Order of two Bloch levels at k = (1/2, −1/2, 0) in a triclinic lattice with space group P1̄

A particle in the infinite continuum has H = −∇² + V, with

V = 0.8 C₁ + 0.5 C₂ − 0.8 C₃
C₁ = cos x
C₂ = cos y
C₃ = cos(x + z)

The coordinates are the phases bᵢ·r of the cell's reciprocal basis, so ∇² = ∂x² + 0.5∂x∂y + 0.25∂x∂z + 1.25∂y² + 0.75∂y∂z + 1.5∂z², with energies in units of ħ²b₁²/2m. Reciprocal vectors G = (h, j, l) have integer entries, and |G|² = h² + 0.5hj + 0.25hl + 1.25j² + 0.75jl + 1.5l².

At Bloch vector k = (1/2, −1/2, 0), sector A is odd under (x, y, z) → (−x, −y, −z). Sector B is even under (−x, −y, −z). Bound their lowest levels, E_A and E_B, and Δ = E_B − E_A.

Bounds are rounded outwards (lower ones down, upper ones up). Percentages, and bounds on Δ for this V, come from the printed numbers.

Term by term, V ≥ v = −(0.8×1 + 0.5×1 + 0.8×1) = −2.1.

Sector A has symmetrized waves of kinetic energy 0.4375, 0.6875, 1.6875, …, of which eleven are needed.

function | kinetic energy t | mean square
f₁ = sin(x/2 − y/2) | 0.4375 | 1/2
f₂ = sin(x/2 + y/2) | 0.6875 | 1/2
f₃ = sin(3x/2 − y/2) | 2.1875 | 1/2
f₄ = sin(x/2 − y/2 − z) | 2.1875 | 1/2
f₅ = sin(x/2 + y/2 + z) | 2.6875 | 1/2
f₆ = sin(x/2 − 3y/2) | 2.6875 | 1/2
f₇ = sin(3x/2 + y/2) | 2.9375 | 1/2
f₈ = sin(3x/2 − y/2 + z) | 3.6875 | 1/2
f₉ = sin(3x/2 − 3y/2) | 3.9375 | 1/2
f₁₀ = sin(5x/2 − y/2) | 5.9375 | 1/2
f₁₁ = sin(5x/2 − y/2 + z) | 7.6875 | 1/2

C₁f₁ = −(1/2) f₂ + (1/2) f₃
C₂f₁ = (1/2) f₂ + (1/2) f₆
C₃f₁ = −(1/2) f₅ + (1/2) f₈
Vf₁ = −0.15 f₂ + 0.4 f₃ + 0.4 f₅ + 0.25 f₆ − 0.4 f₈
C₁f₃ = (1/2) f₁ + (1/2) f₁₀
C₂f₃ = (1/2) f₇ + (1/2) f₉
C₃f₃ = (1/2) f₄ + (1/2) f₁₁
Vf₃ = 0.4 f₁ − 0.4 f₄ + 0.25 f₇ + 0.25 f₉ + 0.4 f₁₀ − 0.4 f₁₁

So f₁ has energy θ = 0.4375, and squared couplings (after normalization) w₂ = 0.15² = 0.0225, w₃ = 0.4² = 0.16, w₅ = 0.4² = 0.16, w₆ = 0.25² = 0.0625 and w₈ = 0.4² = 0.16. Orthogonal to f₁ and f₃, H ≥ t + v ≥ 0.6875 − 2.1 = −1.4125. So E = −1.43 is a lower bound if the Schur complement of H − E on f₁ and f₃ is nonnegative. Each other function lowers that by at most the product of its couplings over t + v − E, which leaves 1/2 × [[a, b], [b, c]], with
a = 1.8675 − 0.0225/0.0175 − 0.2225/2.0175 − 0.16/3.0175 ≥ 0.418
c = 3.6175 − 0.16/1.5175 − 0.0625/2.2675 − 0.0625/3.2675 − 0.16/5.2675 − 0.16/7.0175 ≥ 3.412
b = 0.4
As a > 0 and ac ≥ b², E_A ≥ −1.43. From above, f₁ + u f₃ has energy (0.4375 + 0.8 u + 2.1875 u²)/(1 + u²), and u = −0.22 gives E_A ≤ 0.36.

Sector B starts at t = 0.4375, 0.6875, 1.6875, …, of which ten are needed.

function | t | mean square
g₁ = cos(x/2 − y/2) | 0.4375 | 1/2
g₂ = cos(x/2 + y/2) | 0.6875 | 1/2
g₃ = cos(x/2 − y/2 + z) | 1.6875 | 1/2
g₄ = cos(3x/2 − y/2) | 2.1875 | 1/2
g₅ = cos(x/2 + y/2 + z) | 2.6875 | 1/2
g₆ = cos(x/2 − 3y/2) | 2.6875 | 1/2
g₇ = cos(3x/2 + y/2) | 2.9375 | 1/2
g₈ = cos(x/2 + 3y/2) | 3.4375 | 1/2
g₉ = cos(3x/2 − y/2 + z) | 3.6875 | 1/2
g₁₀ = cos(3x/2 + y/2 + z) | 5.1875 | 1/2

C₁g₁ = (1/2) g₂ + (1/2) g₄
C₂g₁ = (1/2) g₂ + (1/2) g₆
C₃g₁ = (1/2) g₅ + (1/2) g₉
Vg₁ = 0.65 g₂ + 0.4 g₄ − 0.4 g₅ + 0.25 g₆ − 0.4 g₉
C₁g₂ = (1/2) g₁ + (1/2) g₇
C₂g₂ = (1/2) g₁ + (1/2) g₈
C₃g₂ = (1/2) g₃ + (1/2) g₁₀
Vg₂ = 0.65 g₁ − 0.4 g₃ + 0.4 g₇ + 0.25 g₈ − 0.4 g₁₀

Here θ = 0.4375, and w₂ = 0.65² = 0.4225, w₄ = 0.4² = 0.16, w₅ = 0.4² = 0.16, w₆ = 0.25² = 0.0625 and w₉ = 0.4² = 0.16. Keeping g₁ and g₂, with E = −0.7 below 1.6875 − 2.1:
a = 1.1375 − 0.16/0.7875 − 0.2225/1.2875 − 0.16/2.2875 ≥ 0.691
c = 1.3875 − 0.16/0.2875 − 0.16/1.5375 − 0.0625/2.0375 − 0.16/3.7875 ≥ 0.653
b = 0.65
As a > 0 and ac ≥ b², E_B ≥ −0.7. From above, g₁ + u g₂ has energy (0.4375 + 1.3 u + 0.6875 u²)/(1 + u²), and u = −0.83 gives E_B ≤ −0.09.

So far −1.06 ≤ Δ ≤ 1.34, which leaves the order open. Now let P project on a sector's n functions of least kinetic energy, listed above or not. Ritz's upper bound ignores the rest. Schur's lower bound keeps the couplings to them, but lowers V to −2.1 among them. Aronszajn's lowers W = V + 2.1 ≥ 0 to WP(PWP)⁻¹PW, and also bounds the second level, which Temple's inequality needs.

sector | n | Ritz (upper) | Schur | Aronszajn | Temple | (upper − best lower)/splitting | time
A | 1 | 0.44 | −1.43 | −1.42 | no bound | 402% | 7 ms
A | 4 | 0.34 | −0.32 | −0.22 | no bound | 121% | 6 ms
A | 9 | 0.20 | 0.05 | 0.07 | −1.02 | 28% | 5 ms
A | 20 | 0.1404 | 0.1328 | 0.1333 | 0.0152 | 1.5% | 7 ms
A | 44 | 0.13583 | 0.13486 | 0.13489 | 0.10917 | 0.20% | 10 ms
A | 99 | 0.1350565 | 0.1350507 | 0.1350508 | 0.1347470 | 0.0012% | 24 ms
B | 1 | 0.44 | −1.65 | −1.44 | no bound | 407% | 4 ms
B | 4 | −0.13 | −0.57 | −0.48 | −2.66 | 76% | 4 ms
B | 9 | −0.26 | −0.38 | −0.37 | −0.52 | 24% | 5 ms
B | 20 | −0.3227 | −0.3289 | −0.3284 | −0.3519 | 1.2% | 5 ms
B | 44 | −0.3263 | −0.3277 | −0.3276 | −0.3357 | 0.28% | 10 ms
B | 99 | −0.3273670 | −0.3273735 | −0.3273733 | −0.3274560 | 0.0014% | 16 ms

Hence −0.4624298 ≤ Δ ≤ −0.4624178, and B is lower. Among all the levels at this k (uncertified), E_A is band 2 and E_B is band 1.

First-order perturbation theory gives Δ = 0, missing the splitting. Second order gives 0.4375 − 0.0225/0.25 − 0.16/1.75 − 0.2225/2.25 − 0.16/3.25 ≈ 0.10795 for A, which is provably too low, by about 5.9% of |Δ|. For B it gives 0.4375 − 0.4225/0.25 − 0.16/1.75 − 0.2225/2.25 − 0.16/3.25 ≈ −1.49205, which is provably too low, by about 252% of |Δ|.

With λV in place of V, the two unrounded second-order sums predict Δ ≈ −1.6 λ².

λ | predicted | certified Δ
−1 | −1.60 | [−0.463, −0.462]
0.25 | −0.100 | [−0.0747, −0.0746]
0.5 | −0.400 | [−0.203, −0.202]
1 | −1.60 | [−0.463, −0.462]
2 | −6.40 | [−0.930, −0.929]
4 | −25.6 | [−1.52, −1.51]